An acceptor in a spherical valence band under uniaxial strain

The Luttinger parameters are γ₁ = 1 and γ₂ = γ₃ = 0.25. With spin-3/2 matrices J, in effective atomic units, H = 0.8125p² − 0.25(p·J)² − J_z² − 1/r. Enclose E, the lowest level with F_z = L_z + J_z = 3/2 and even parity, in the 3D continuum.

Bounds are rounded outwards (lower ones down, upper ones up). Gaps and percentages come from the printed numbers.

The bands' inverse masses are 0.5 and 1.5. At p = 0 the states J_z = 3/2, 1/2, −1/2, −3/2 have energies −2.25, −0.25, −0.25 and −2.25, so the lowest edge is E₀ = −2.25. The kinetic energy is ½p·Gp for a 12×12 matrix G, whose symmetric choice has eigenvalues 0 (×4), 1.25 (×6) and 2.25 (×2). The momenta commute, so ½iε_abc J_c can be added to G_ab for free, which makes them 0.5 (×10) and 3.5 (×2).

The kinetic energy is at least 0.25p², and the sector's lowest Coulomb level has n = 1, so E ≥ −1/(2·0.5·1²) − 2.25 ≥ −3.2500. From above, the trial function e^(−λr) with nℓ, m, spin = 1s, 0, 3/2 has ⟨H⟩ = 0.5λ² − λ − 2.25, and λ = 1 gives E ≤ −2.75.

To prove E ≥ ε, show that H − ε has no negative eigenvalue. For a share t of the kinetic energy, write H − ε = [t(p² + λ²)/2 − 1/r] + W. The bracket is diagonal in the Sturmians, which are Coulomb functions with the common exponent λ and ⟨1/r⟩ = 1. Its entries are tλn − 1, with n = radial nodes + ℓ + 1, so only the first few are negative. W is a sum of squares ‖Xψ‖². Projecting each Xψ on a few Sturmians can only lower it, and leaves a finite matrix (Bazley–Fox).

Take t = 0.49, λ = 1.7 and ε = −2.9581, so that W = ½p·(G − 0.49)p + diag(0.00005, 2.00005, 2.00005, 0.00005). Drop the last term, which is positive. Let c₁ to c₁₀ be ψ's coefficients on (nℓ, m, spin) = (1s, 0, 3/2), (2s, 0, 3/2), (3s, 0, 3/2), (3d, 2, −1/2), (3d, 1, 1/2), (3d, 0, 3/2), (4s, 0, 3/2), (4d, 2, −1/2), (4d, 1, 1/2), (4d, 0, 3/2). The bracket is nonnegative on all others, and on these it gives
  −0.167c₁² + 0.666c₂² + 1.499c₃² + 1.499c₄² + 1.499c₅² + 1.499c₆² + 2.332c₇² + 2.332c₈² + 2.332c₉² + 2.332c₁₀².
Projected on n ≤ 3, the term in p·(G − t)p adds
  0.3902(c₁ + (√2/3)c₂ − (√3/3)c₃ + 1.132c₄ − 1.132c₅ + (50√6/153)c₆ − (1/3)c₇ + 0.4622c₈ − 0.4622c₉ + 0.3268c₁₀)²
  + 0.4335(c₂ − (√2/2)c₇ + (50/51)c₈ − (50/51)c₉ + (25√2/51)c₁₀)²
  + 0.02020(c₄ − (50/101)c₅ + (25√2/101)c₆ + (√6/6)c₈ − 0.2021c₉ + 0.1429c₁₀)²
  + 0.01525(c₅ − 0.2341c₆ + (√6/6)c₉ − 0.09559c₁₀)²
  + 0.01189(c₆ + (√6/6)c₁₀)²
  + 0.01683(c₈ − (50/101)c₉ + (25√2/101)c₁₀)²
  + 0.01271(c₉ − 0.2341c₁₀)²
  + 0.009907(c₁₀)².
The sum has the diagonal 0.223, 1.19, 1.63, 2.02, 2.02, 1.76, 2.59, 2.85, 2.85, 2.60. Eliminating c₁₀ down to c₁ gives the pivots 2.60, 2.80, 2.73, 2.50, 1.75, 1.92, 1.83, 1.57, 0.968, 0.027. With no negative pivots, E ≥ −2.9581.

Now every square is projected on n ≤ N + 1 and ℓ ≤ max ℓ + 1. The upper bound is Rayleigh–Ritz's on n ≤ N, with its own λ, and both are checked in interval arithmetic.
N | max ℓ | functions | λ | t | lower | upper | gap/binding | seconds, given λ
1 | 0 | 1 | 1.7 | 0.47 | −2.95 | −2.750 | 0.34 | 0.2
2 | 1 | 2 | 1.6 | 0.48 | −2.868 | −2.750 | 0.20 | 0.1
3 | 2 | 6 | 1.5 | 0.49 | −2.847 | −2.817 | 0.052 | 0.2
5 | 4 | 18 | 1.5 | 0.49 | −2.8355 | −2.8291 | 0.011 | 0.2
7 | 5 | 34 | 1.5 | 0.49 | −2.8330 | −2.83064 | 0.0041 | 0.2
10 | 6 | 74 | 1.5 | 0.49 | −2.83185 | −2.83097 | 0.0015 | 0.2
14 | 7 | 122 | 1.5 | 0.49 | −2.83140 | −2.831054 | 6.0e-4 | 0.3
20 | 8 | 242 | 1.5 | 0.49 | −2.83121 | −2.831075 | 2.3e-4 | 0.5
28 | 10 | 442 | 1.5 | 0.49 | −2.831128 | −2.831078 | 8.6e-5 | 1
36 | 12 | 698 | 1.5 | 0.49 | −2.831103 | −2.831079 | 4.1e-5 | 3
The binding energy obeys 0.581079 ≤ E₀ − E ≤ 0.581103, and relative gaps use its lower end. The earlier lower bounds fall short of the best upper one by 72% (heaviest mass) and 22% (the worked projection).

Keeping only the lowest angular momenta, at N = 20 and the same λ, with t searched afresh:
max ℓ | its weight in ψ at N = 36 (uncertified) | lower | upper
0 | 0.9566 | −2.915 | −2.749
2 | 0.0430 | −2.83173 | −2.83023
4 | 3.9e-4 | −2.83121 | −2.831068
6 | 3.0e-6 | −2.83121 | −2.831075

The best Ritz function's moments (uncertified), with the first trial's in brackets, are ⟨1/r⟩ ≈ 1.22 (1.00), ⟨r⟩ ≈ 1.27 (1.50), ⟨p²⟩ ≈ 1.66 (1.00), ⟨J_z⟩ ≈ 1.48 (1.50) and ⟨J_z²⟩ ≈ 2.22 (2.25).

Varying the coefficient of J_z²:
coefficient of J_z² | E₀ | binding at least | at most
0 | 0 | 0.64926 | 0.64932
−0.5 | −1.125 | 0.60044 | 0.60050
−1 | −2.25 | 0.58107 | 0.58111
−2 | −4.5 | 0.56362 | 0.56367
−4 | −9 | 0.55036 | 0.55042

The sector's lowest level of H + gJ_z² is concave in g, and its slope is the mean ⟨J_z²⟩. So the chords between lower bounds at ±g and E ≤ −2.831079 enclose that mean.
g | lower at g | lower at −g | mean ≥ | ≤
0.3 | −2.166058 | −3.499096 | 2.2167 | 2.2268
0.03 | −2.764439 | −2.897796 | 2.2213 | 2.2239
0.003 | −2.824436 | −2.837771 | 2.214 | 2.231